Error bounds on the electron repulsion of the As²⁺ ion

As²⁺ is a free ion. Ĥ is the Coulomb Hamiltonian of 3 electrons in all 22 aug-cc-pVDZ orbitals outside a frozen core of 28 electrons, where Hartree–Fock (ROHF) fills 4s² 4p¹. Its rounded integrals define a finite-basis problem, not the continuum one. Energies are in mEh, with totals counted from E(ROHF) = −2233.155 Eh. The spin-averaged Fock levels are 4s −1360, 4p −788/−637, 5s −303, 5p −229/−226, 4d −225/−218/−215, 6p 109/115, 6s 115 and 5d 285/296/300. Percentages are uncertified weights of vectors in excitations i → a of the ROHF determinant (only the largest are listed).

ψ is the lowest of 461 ²B₁u states (in D₂h), and A is the electron repulsion, Σ1/r_ij over pairs of the 3 active electrons (in Eh). Operators are projected on these states. Enclose ⟨A⟩ in ψ from the means E, a and standard deviations σ, Δ of Ĥ, A in trial states φ: full configuration interaction of N electrons in n frontier orbitals, CAS(N,n). A sharp floor under the second level may be used. Bounds are rounded outwards. Widths are taken from the printed bounds; other table entries, intermediate steps and diagnostics use unrounded values.

As an exception, ratios quoted in the text come from the printed numbers. Bounds on sin θ and the margin after ± are rounded up, and the worst-case cos θ down.

On the ²B₁u states, verified factorizations give A₋ = 0.33 ≤ A ≤ A₊ = 1.92. The determinant's Δ² = 0.360² is 19% 4s → 6s, 13% 4p → 6p and 13% 4s² → 4p², and its σ² = 263² is 24% 4s² → 4p², 21% 4s → 5d and 15% 4s → 4d. The second ²B₁u level (87% 4p → 5p), rounded down, is β = 537. A verified Cholesky factorization of Ĥ − β plus a rank-one term proves that only ψ lies below it (this step needs the whole matrix, and is not timed below).

Write ψ = φ cos θ + χ sin θ, with χ ⊥ φ. Any admixture of levels above β adds to the spread of φ's energy, so (Temple, Eckart) tan θ ≤ σ/(β − E), which for CAS(3,4) is 224.7/(537 + 18.8): at worst, sin θ = 0.375 and cos θ = 0.9270. If B ⪰ 0 has mean b in φ, Cauchy–Schwarz gives ⟨B⟩ ≥ ⟨ψ|B|φ⟩²/b ≥ (b cos θ − Δ sin θ)²/b for a positive bracket (Weinhold). Here a = 1.227 and Δ = 0.3486. For B = A − 0.33 the bracket is 0.897×0.9270 − 0.3486×0.375 = 0.701, so ⟨A⟩ ≥ 0.33 + 0.701²/0.897 ≈ 0.87. For B = 1.92 − A the bracket is 0.693×0.9270 − 0.3486×0.375 = 0.512, so ⟨A⟩ ≤ 1.92 − 0.512²/0.693 ≈ 1.55. Without Δ, the bound a ± (A₊ − A₋) sin θ = 1.227 ± 0.596 is 1.8 times as wide.

The same steps for each trial state, with the milliseconds taken to find it, give:
φ | dimension | ms | E | σ | a | Δ | sin θ ≤ | lower | upper
ROHF | 1 | <0.1 | 0.0 | 263 | 1.266 | 0.360 | 0.441 | 0.82 | 1.64
CAS(3,4) | 3 | 0.2 | −18.8 | 225 | 1.227 | 0.349 | 0.375 | 0.87 | 1.55
CAS(3,5) | 6 | 0.3 | −18.9 | 224 | 1.226 | 0.349 | 0.375 | 0.87 | 1.55
CAS(3,13) | 96 | 0.7 | −31.8 | 194 | 1.200 | 0.344 | 0.323 | 0.91 | 1.47
CAS(3,16) | 179 | 2 | −38.4 | 161 | 1.191 | 0.332 | 0.270 | 0.96 | 1.41
CAS(3,17) | 218 | 2 | −39.6 | 152 | 1.189 | 0.330 | 0.256 | 0.97 | 1.40

Every interval contains the ROHF value, 1.266, so the direction of the correlation shift is not decided. The width at CAS(3,17) is 4.4 times 0.0976, the distance from ROHF's 1.2661 to the uncertified true 1.1685.

Diagonalization (uncertified) gives E₀ = −54.05 and ⟨A⟩ = 1.1685, and locates the slack. For some of the trial states, the table compares the bound on sin θ that an exact E₀ would allow with the true value, and then shows what the error χ is made of and how much it changes ⟨A⟩:
φ | E − E₀ | Eckart's √((E − E₀)/(β − E₀)) | true sin θ | χ | unsigned cosine of χ and (A − a)φ | linear term, sin 2θ ⟨χ, Aφ⟩ | ⟨A⟩ − a
CAS(3,4) | 35 | 0.25 | 0.16 | 70% doubles | 0.54 | −0.060 | −0.059
CAS(3,5) | 35 | 0.25 | 0.16 | 70% doubles | 0.54 | −0.059 | −0.058
CAS(3,13) | 22 | 0.20 | 0.12 | 75% doubles | 0.40 | −0.031 | −0.032
CAS(3,16) | 16 | 0.17 | 0.099 | 65% doubles | 0.34 | −0.023 | −0.023
CAS(3,17) | 14 | 0.16 | 0.097 | 63% doubles | 0.33 | −0.021 | −0.021

At CAS(3,5), the bound on sin θ is 2.3 times the truth: it allows for an error only 591 above E₀, while the root-mean-square excitation is 1410.

With CAS(3,17)'s sin θ ≤ 0.256, other observables are bounded too:
observable | range | ROHF | a | Δ | lower | upper
spatial extent, Σr² over the 3 active electrons, about the nucleus (in a₀²) | [9, 164] | 13 | 14 | 5.90 | 10 | 27
kinetic energy, ½Σp² over the 3 active electrons (in Eh) | [0.2, 13.9] | 8.1 | 8.1 | 3.52 | 5.9 | 10.1